A sum of squares for a multi-spin Ising model in a transverse field on an infinite ladder with crossed diagonals

Each site has a spin ½ with Pauli matrices X, Y, Z, and a string is a product of these. H is the sum of h over all shifts of the site numbers by multiples of 2. Enclose the ground-state energy per cell, e₀, for
  h = 2Z₁Z₂Z₃ + 2Z₁Z₂Z₄ + 2Z₁Z₃Z₄ + 2Z₂Z₃Z₄ − 3X₁ − 3X₂

Bounds are rounded outwards (lower ones down, upper ones up). Unless stated otherwise, percentages come from the rounded numbers as printed.

Giving each term its own lowest eigenvalue, e₀ ≥ −14. The aim is to write the energy as a constant plus squares A†A, whose means cannot be negative. H is unchanged by shifts. Average the ground state over them, and write ≃ between operators that then have equal means. In A†A, two strings with real coefficients leave a cross term only if they commute, and a relative factor i reverses that. Take
  A₁ = 3 − X₃ − 3Z₂Z₃
    A₁² = 19 − 6X₃ − 18Z₂Z₃ ≃ 19 − 6X₁ − 18Z₂Z₃
  A₂ = 6Z₁Z₃Z₄ − 2Z₄ − 3iY₁Z₃Z₄ − 2iZ₂Y₃Z₄ + 3Z₂Z₄
    A₂†A₂ = 62 − 24Z₁Z₃ − 36X₁ − 24Z₁Z₂X₃ + 36Z₁Z₂Z₃ − 12Z₂
  A₃ = 3 + 2Z₁Z₂Z₃ + Z₁Z₃Z₄ + Z₂Z₃Z₄ − 3X₃ − 2Z₃ + 2iY₃
    A₃†A₃ = 32 + 12Z₁Z₂Z₃ + 6Z₁Z₃Z₄ + 6Z₂Z₃Z₄ − 26X₃ − 6Z₁Z₂ + 8Z₁Z₂X₃ + 4Z₁X₃Z₄ + 4Z₂X₃Z₄ ≃ 32 + 12Z₁Z₂Z₃ + 6Z₁Z₃Z₄ + 6Z₂Z₃Z₄ − 26X₁ − 6Z₁Z₂ + 8Z₁Z₂X₃ + 4Z₁X₃Z₄ + 4Z₂X₃Z₄
  A₄ = 10 + 4Z₁Z₂Z₄ + 3Z₁Z₃Z₄ + 3Z₂Z₃Z₄ − 6X₄ − 2iY₃
    A₄†A₄ = 174 + 80Z₁Z₂Z₄ + 60Z₁Z₃Z₄ + 60Z₂Z₃Z₄ − 120X₄ + 24Z₂Z₃ + 24Z₁Z₃ + 18Z₁Z₂ − 12Z₁X₃Z₄ − 12Z₂X₃Z₄ ≃ 174 + 80Z₁Z₂Z₄ + 60Z₁Z₃Z₄ + 60Z₂Z₃Z₄ − 120X₂ + 24Z₂Z₃ + 24Z₁Z₃ + 18Z₁Z₂ − 12Z₁X₃Z₄ − 12Z₂X₃Z₄
Let W = A₁² + A₂†A₂ + 3A₃†A₃ + A₄†A₄, and compare it with the energy term by term:
operator | coefficient in W | in 40h
Z₁Z₂Z₃ | 36 + 3·12 = 72 | 80
Z₁Z₂Z₄ | 80 | 80
Z₁Z₃Z₄ | 3·6 + 60 = 78 | 80
Z₂Z₃Z₄ | 3·6 + 60 = 78 | 80
X₁ | −6 − 36 + 3·(−26) = −120 | −120
X₂ | −120 | −120
Z₂Z₃ | −18 + 24 = 6 | 0
Z₁Z₃ | −24 + 24 = 0 | 0
Z₁Z₂X₃ | −24 + 3·8 = 0 | 0
Z₂ | −12 | 0
Z₁Z₂ | 3·(−6) + 18 = 0 | 0
Z₁X₃Z₄ | 3·4 − 12 = 0 | 0
Z₂X₃Z₄ | 3·4 − 12 = 0 | 0
1 | 19 + 62 + 3·32 + 174 = 351 | 0
So 40h ≃ W − 351 + 8Z₁Z₂Z₃ + 2Z₁Z₃Z₄ + 2Z₂Z₃Z₄ − 6Z₂Z₃ + 12Z₂. As ⟨W⟩ ≥ 0 and no string's mean exceeds 1 in size, e₀ ≥ (−351 − 8 − 2 − 2 − 6 − 12)/40 = −9.525.

For an upper bound, take the state (unnormalized, with Z = 1 on ↑), repeated every two sites:
  |↑↓⟩ + |↓↑⟩ + 7|↓↓⟩ on sites 2 and 3, with ⟨X₂⟩ = ⟨X₃⟩ = 14/51, ⟨Z₂⟩ = ⟨Z₃⟩ = −49/51, ⟨Z₂Z₃⟩ = 47/51
A term's mean is the product of its parts' means in the blocks. This gives ⟨h⟩ = 2·(−49/51)·(47/51) + 2·(−49/51)·(−49/51)·(−49/51) + 2·(−49/51)·(−49/51)·(−49/51) + 2·(47/51)·(−49/51) − 3·(14/51) − 3·(14/51) ≤ −8.7363.

Hence −9.525 ≤ e₀ ≤ −8.7363, a gap of 9.0% of the trial energy's depth below the spectrum's mean (at 0). A ring of 12 sites gives −8.792 (uncertified). Of the unrounded lower bound's slack in that ring, in shares rounded to add up, the squares in turn hold 3%, 12%, 17%, 60%, and the leftover terms 8%.